Josephson-coupled rotors on an open chain of five sites

Each site has an angle θᵢ of period 2π, with Lᵢ = −i∂/∂θᵢ and θᵢⱼ = θᵢ − θⱼ. Enclose the lowest eigenvalue E₀ of
  (a) H = 3L₁² + L₂² + 3L₃² + L₄² + 3L₅² − 16 cos θ₁₂ − 60 cos θ₂₃ − 60 cos θ₃₄ − 16 cos θ₄₅
  (b) H = 2L₁² + 3L₂² + L₃² + 3L₄² + 2L₅² − 8 cos θ₁₂ − 60 cos θ₂₃ − 60 cos θ₃₄ − 8 cos θ₄₅
  (c) H = L₁² + L₂² + 3L₃² + L₄² + L₅² − 60 cos θ₁₂ − 60 cos θ₂₃ − 60 cos θ₃₄ − 60 cos θ₄₅
  (d) H = L₁² + 3L₂² + L₃² + 3L₄² + L₅² − 6 cos θ₁₂ − 40 cos θ₂₃ − 40 cos θ₃₄ − 16 cos θ₄₅

Bounds are rounded outwards (lower ones down, upper ones up). Percentages come from the rounded numbers as printed.

(a) For positive ψ, the least value of Hψ/ψ is a lower bound (Barta). Take ln ψ = cos θ₁₂ + 2 cos θ₂₃ + 2 cos θ₃₄ + cos θ₄₅. With aᵢⱼ for its coefficients and sᵢ = Σⱼ aᵢⱼ, Lᵢ²ψ/ψ = Σⱼ aᵢⱼ cos θᵢⱼ − (Σⱼ aᵢⱼ sin θᵢⱼ)², and by Cauchy–Schwarz the square is at most sᵢΣⱼ aᵢⱼ sin²θᵢⱼ. The sites have s = 1, 3, 4, 3, 1. For H = Σ CᵢLᵢ² − Σ Jᵢⱼ cos θᵢⱼ, a bond with cosine c then contributes at least −aᵢⱼ(Cᵢsᵢ + Cⱼsⱼ)(1 − c²) − [Jᵢⱼ − aᵢⱼ(Cᵢ + Cⱼ)]c:
  1–2, 4–5: −6(1 − c²) − 12c ≥ −12, at c = 1
  2–3, 3–4: −30(1 − c²) − 52c ≥ −788/15, at c = 13/15
Adding the minima, E₀ ≥ −1936/15 ≥ −129.0667.

For an upper bound, take cos⁴(θ₁₂/2) cos¹⁰(θ₂₃/2) cos¹⁰(θ₃₄/2) cos⁴(θ₄₅/2). These bonds form a tree, so their angles are independent. A power n has ⟨cos θ⟩ = n/(n + 1), and adds n²/(8n − 4) to ⟨L²⟩ at each end. So ⟨H⟩ = 4·(4/7) + 4·(25/19) + 4·(25/19) + 4·(4/7) − 16·(4/5) − 60·(10/11) − 60·(10/11) − 16·(4/5) ≤ −119.5931.

Hence −129.0667 ≤ E₀ ≤ −119.5931, a gap of 29% of the trial energy's height above the classical minimum (152 − 119.5931 = 32.4069).

(b) Take ln ψ = (1/2) cos θ₁₂ + 2 cos θ₂₃ + 2 cos θ₃₄ + (1/2) cos θ₄₅. The sites have s = 1/2, 5/2, 4, 5/2, 1/2. The bonds give
  1–2, 4–5: −(17/4)(1 − c²) − (11/2)c ≥ −205/34, at c = 11/17
  2–3, 3–4: −23(1 − c²) − 52c ≥ −52, at c = 1
Adding the minima, E₀ ≥ −1973/17 ≥ −116.0589.

For an upper bound, take cos²(θ₁₂/2) cos¹⁰(θ₂₃/2) cos¹⁰(θ₃₄/2) cos²(θ₄₅/2). So ⟨H⟩ = 5·(1/3) + 4·(25/19) + 4·(25/19) + 5·(1/3) − 8·(2/3) − 60·(10/11) − 60·(10/11) − 8·(2/3) ≤ −105.8979.

Hence −116.0589 ≤ E₀ ≤ −105.8979, a gap of 34% of the trial energy's height above the classical minimum (136 − 105.8979 = 30.1021).

(c) Take ln ψ = (7/2) cos θ₁₂ + (3/2) cos θ₂₃ + 2 cos θ₃₄ + 3 cos θ₄₅. The sites have s = 7/2, 5, 7/2, 5, 3. The bonds give
  1–2: −(119/4)(1 − c²) − 53c ≥ −25397/476, at c = 106/119
  2–3: −(93/4)(1 − c²) − 54c ≥ −54, at c = 1
  3–4: −31(1 − c²) − 52c ≥ −1637/31, at c = 26/31
  4–5: −24(1 − c²) − 54c ≥ −54, at c = 1
Adding the minima, E₀ ≥ −214.1615.

For an upper bound, take cos¹⁴(θ₁₂/2) cos¹⁰(θ₂₃/2) cos¹⁰(θ₃₄/2) cos¹⁴(θ₄₅/2). So ⟨H⟩ = 2·(49/27) + 4·(25/19) + 4·(25/19) + 2·(49/27) − 60·(14/15) − 60·(10/11) − 60·(10/11) − 60·(14/15) ≤ −203.3053.

Hence −214.1615 ≤ E₀ ≤ −203.3053, a gap of 30% of the trial energy's height above the classical minimum (240 − 203.3053 = 36.6947).

(d) Take ln ψ = (1/2) cos θ₁₂ + (3/2) cos θ₂₃ + (3/2) cos θ₃₄ + cos θ₄₅. The sites have s = 1/2, 2, 3, 5/2, 1. The bonds give
  1–2: −(13/4)(1 − c²) − 4c ≥ −233/52, at c = 8/13
  2–3: −(27/2)(1 − c²) − 34c ≥ −34, at c = 1
  3–4: −(63/4)(1 − c²) − 34c ≥ −34, at c = 1
  4–5: −(17/2)(1 − c²) − 12c ≥ −433/34, at c = 12/17
Adding the minima, E₀ ≥ −85.2161.

For an upper bound, take cos²(θ₁₂/2) cos⁸(θ₂₃/2) cos⁸(θ₃₄/2) cos⁴(θ₄₅/2). So ⟨H⟩ = 4·(1/3) + 4·(16/15) + 4·(16/15) + 4·(4/7) − 6·(2/3) − 40·(8/9) − 40·(8/9) − 16·(4/5) ≤ −75.7587.

Hence −85.2161 ≤ E₀ ≤ −75.7587, a gap of 36% of the trial energy's height above the classical minimum (102 − 75.7587 = 26.2413).